Ground-state bootstrap of three planar rotors with nematic coupling

The angles φⱼ have period 2π, and nⱼ = −i ∂/∂φⱼ has no cut-off. H = n₁² + 2n₂² + 0.5n₃² + V, with
  V = 2 cos 2φ₁ − 3 cos(2φ₁ − 2φ₃) − 3 cos(2φ₂ − 2φ₃).
Bound the ground energy E₀ on both sides.

Bounds are rounded outwards (lower ones down, upper ones up). Gaps and growth factors come from the printed numbers.

The ground state is invariant under φ₃ → φ₃ + π, φ₂ → φ₂ + π, φ₁ → φ₁ + π and (φ₁, φ₂, φ₃) → (−φ₁, −φ₂, −φ₃). For an angle θ, write i[H, θ] = 2κm with [θ, m] = i, and V′ = i[m, V]. The stationarity of m sin tθ is the recursion 2κt⟨m cos tθ m⟩ = ⟨V′ sin tθ⟩ − ½κt³⟨cos tθ⟩. For instance, at t = 1:
  θ = 2φ₁: κ = 4, m = 0.5n₁, V′ = −2 sin 2φ₁ + 3 sin(2φ₁ − 2φ₃)
    ⟨m cos θ m⟩ = (−2 − 4⟨cos 2φ₁⟩ + 3⟨cos 2φ₃⟩ + 2⟨cos 4φ₁⟩ − 3⟨cos(4φ₁ − 2φ₃)⟩)/16
  θ = 2φ₁ − 2φ₃: κ = 6, m = (2n₁ − n₃)/6, V′ = (−4 sin 2φ₁ + 9 sin(2φ₁ − 2φ₃) + 3 sin(2φ₂ − 2φ₃))/3
    ⟨m cos θ m⟩ = (9 − 4⟨cos 2φ₃⟩ − 18⟨cos(2φ₁ − 2φ₃)⟩ + 3⟨cos(2φ₁ − 2φ₂)⟩ + 4⟨cos(4φ₁ − 2φ₃)⟩ − 9⟨cos(4φ₁ − 4φ₃)⟩ − 3⟨cos(2φ₁ + 2φ₂ − 4φ₃)⟩)/72
  θ = 2φ₂ − 2φ₃: κ = 10, m = 0.4n₂ − 0.1n₃, V′ = 0.6 sin(2φ₁ − 2φ₃) + 3 sin(2φ₂ − 2φ₃)
    ⟨m cos θ m⟩ = 0.075 + 0.015⟨cos(2φ₁ − 2φ₂)⟩ − 0.25⟨cos(2φ₂ − 2φ₃)⟩ − 0.015⟨cos(2φ₁ + 2φ₂ − 4φ₃)⟩ − 0.075⟨cos(4φ₂ − 4φ₃)⟩

For a real periodic F, H is the local energy ε = (H exp F)/exp F plus a positive form in the operators ∂ⱼ − ∂ⱼF. Take
  F = −0.29 cos 2φ₁ + 0.31 cos(2φ₁ − 2φ₃) + 0.23 cos(2φ₂ − 2φ₃)
  ∂₁F = 0.58 sin 2φ₁ − 0.62 sin(2φ₁ − 2φ₃)
  ∂₂F = −0.46 sin(2φ₂ − 2φ₃)
  ∂₃F = 0.62 sin(2φ₁ − 2φ₃) + 0.46 sin(2φ₂ − 2φ₃)
  ε = −0.721 + 0.84 cos 2φ₁ + 0.3596 cos 2φ₃ + 0.1682 cos 4φ₁ − 1.14 cos(2φ₁ − 2φ₃) − 0.1426 cos(2φ₁ − 2φ₂) − 0.7 cos(2φ₂ − 2φ₃) − 0.3596 cos(4φ₁ − 2φ₃) + 0.2883 cos(4φ₁ − 4φ₃) + 0.1426 cos(2φ₁ + 2φ₂ − 4φ₃) + 0.2645 cos(4φ₂ − 4φ₃)
A sum of squares proves ε ≥ −3.2, so E₀ ≥ −3.2.

At level L, an operator O combines products of up to L of V's exponentials, and of up to L − 1 with one nⱼ. Every state has ⟨O†O⟩ ≥ 0, and the ground state is stationary and has ⟨O†[H, O]⟩ ≥ 0 too. The least and greatest ⟨H⟩ that they allow bound E₀, by exactly checked semidefinite duals. The gap is from the lower bound to the best trial energy, relative to the energy gained from V, −E₀ ≈ 1.71.

L | operators | lower, from ⟨O†O⟩ alone | lower | upper | gap | seconds
1 | 10 | −2.66 | −2.14 | none | 0.25 | 0.1
2 | 46 | −1.801 | −1.729 | 6.19 | 0.013 | 3

Trial states give E₀ ≤ −1.16 (a product state) and E₀ ≤ −1.707 (all |nⱼ| ≤ 9). With constraints left out at level 2:

restriction | lower | distance from the best trial energy grows by
no exponential multiplies an nⱼ | −1.82 | ×5.1
only multiples of one term's angle | −1.773 | ×3.0
⟨O†[H, O]⟩ ≥ 0 only at level 1, stationarity kept | −1.782 | ×3.4
no new operator uses 2φ₁ | −1.87 | ×7.4
no new operator uses 2φ₁ − 2φ₃ | −1.93 | ×10

The constraints bound other means too. The last two columns are uncertified.

mean of | certified at level 2, with ⟨H⟩ ≤ the trial energy | an optimum of ⟨O†O⟩ ≥ 0 at level 1 | product state
cos(2φ₁ − 2φ₃) | [0.452, 0.528] | 0.56 | 0.41
cos(2φ₂ − 2φ₃) | [0.267, 0.316] | 0.42 | 0.16
cos 2φ₁ | [−0.563, −0.470] | −0.59 | −0.61
n₁² | [0.75, 1.01] | 0.67 | 0.94
n₁n₂ | [−0.023, 0.005] | −0.017 | 0 within 10⁻⁴
n₃² | [0.74, 1.06] | 0.73 | 1.18